Rabi model with a Kerr term: second level of a sector

A doublet (σz = ±1, σ₊ = σ₋† = |↑⟩⟨↓|) couples to an untruncated oscillator a. In units of a's quantum,
H = a†a + 0.25σz + 0.05a†²a² + 0.8(a + a†)(σ₊ + σ₋).
Enclose the second-lowest eigenvalue E among the states that H connects to |0,↓⟩ (no quanta).

Bounds are rounded outwards (lower ones down, upper ones up). Gaps come from the printed numbers.

aσ₊ annihilates |0,↓⟩, and a†σ₊ and a†σ₋ alternately generate |0,↓⟩, |1,↑⟩, |2,↓⟩, |3,↑⟩, |4,↓⟩, …. In this chain d(n) = ⟨n|H|n⟩ and β(n) = ⟨n−1|H|n⟩², counting sites from 0.
|2j,↓⟩: d(2j) = 2j − 0.25 + 0.05(2j)(2j−1) = 0.2j² + 1.9j − 0.25, β(2j) = 0.64(2j).
|2j+1,↑⟩: d(2j+1) = (2j+1) + 0.25 + 0.05(2j+1)(2j) = 0.2j² + 2.1j + 1.25, β(2j+1) = 0.64(2j+1).
Thus d = −0.25, 1.25, 1.85, 3.55, 4.35, 6.25, 7.25, 9.35, … and β = 0, 0.64, 1.28, 1.92, 2.56, 3.2, 3.84, 4.48, ….

For any weight q > 0, a link can lower the energy by at most qψ(n)² + (β/q)ψ(n−1)², by a completed square. So H ≥ diag R, with R(n) = d(n) − q(n) − β(n+1)/q(n+1) and q(0) = 0. For the tail, q(2j) = 0.8(2j) and q(2j+1) = 2j+1 give
R(2j) = 0.2j² + 1.9j − 0.25 − 0.8(2j) − 0.64 = 0.2j² + 0.3j − 0.89,
R(2j+1) = 0.2j² + 2.1j + 1.25 − (2j+1) − 0.8 = 0.2j² + 0.1j − 0.55.
Beyond site 6, R(n) ≥ R(7) = 1.55 ≥ x = 0.376, so there the pivots of H − x, eliminated inwards by p(n) = d(n) − x − β(n+1)/p(n+1), are at least q(n). From q(7) = 7, rounding down:
p(6): 6.874 − 4.48/7 → 6.234
p(5): 5.874 − 3.84/6.234 → 5.258
p(4): 3.974 − 3.2/5.258 → 3.365
p(3): 3.174 − 2.56/3.365 → 2.413
p(2): 1.474 − 1.92/2.413 → 0.678
p(1): 0.874 − 1.28/0.678 → −1.014
p(0): −0.626 + 0.64/1.014 → 0.005
With one negative pivot, Sylvester's law of inertia allows at most one level below x, so E ≥ 0.376.

Cutting the chain after site 6 can only raise each level (Ritz). At x = 0.379, rounding up:
p(6): 6.871 → 6.871
p(5): 5.871 − 3.84/6.871 → 5.313
p(4): 3.971 − 3.2/5.313 → 3.369
p(3): 3.171 − 2.56/3.369 → 2.412
p(2): 1.471 − 1.92/2.412 → 0.675
p(1): 0.871 − 1.28/0.675 → −1.025
p(0): −0.629 + 0.64/1.025 → −0.004
Two are negative, so E < 0.379.

Likewise, with more digits and enough sites to converge, for levels 1 to 3:
level | uncoupled | lower | upper
1 | −0.25 | −0.7237 | −0.7236
2 | 1.25 | 0.3775 | 0.3776
3 | 1.85 | 1.7657 | 1.7658
Levels 1 and 2 stay at least 1.10 apart.

Levels 1 to 3 have the mean spacing D ≈ 1.24. Each row is a separate certificate, whose pivots keep more digits than the worked ones.
last site kept | lower (pivots) | upper (chain cut there) | gap/D | time
1 | −0.39 (tail) | 1.60 | 1.6 | 2 ms
2 | −0.25 (tail) | 0.75 | 0.81 | 3 ms
4 | 0.376 | 0.394 | 0.015 | 3 ms
5 | 0.3767 | 0.3795 | 0.0023 | 3 ms
7 | 0.377495 | 0.377513 | 1.5e-5 | 3 ms
9 | 0.377501454 | 0.377501493 | 3.1e-8 | 3 ms
(tail): set by the least R further out.

The uncertified eigenvector's largest weights are 43% on |2,↓⟩, 25% on |0,↓⟩ and 15% on |1,↑⟩, with ⟨a†a⟩ ≈ 1.57 and ⟨σz⟩ ≈ −0.408.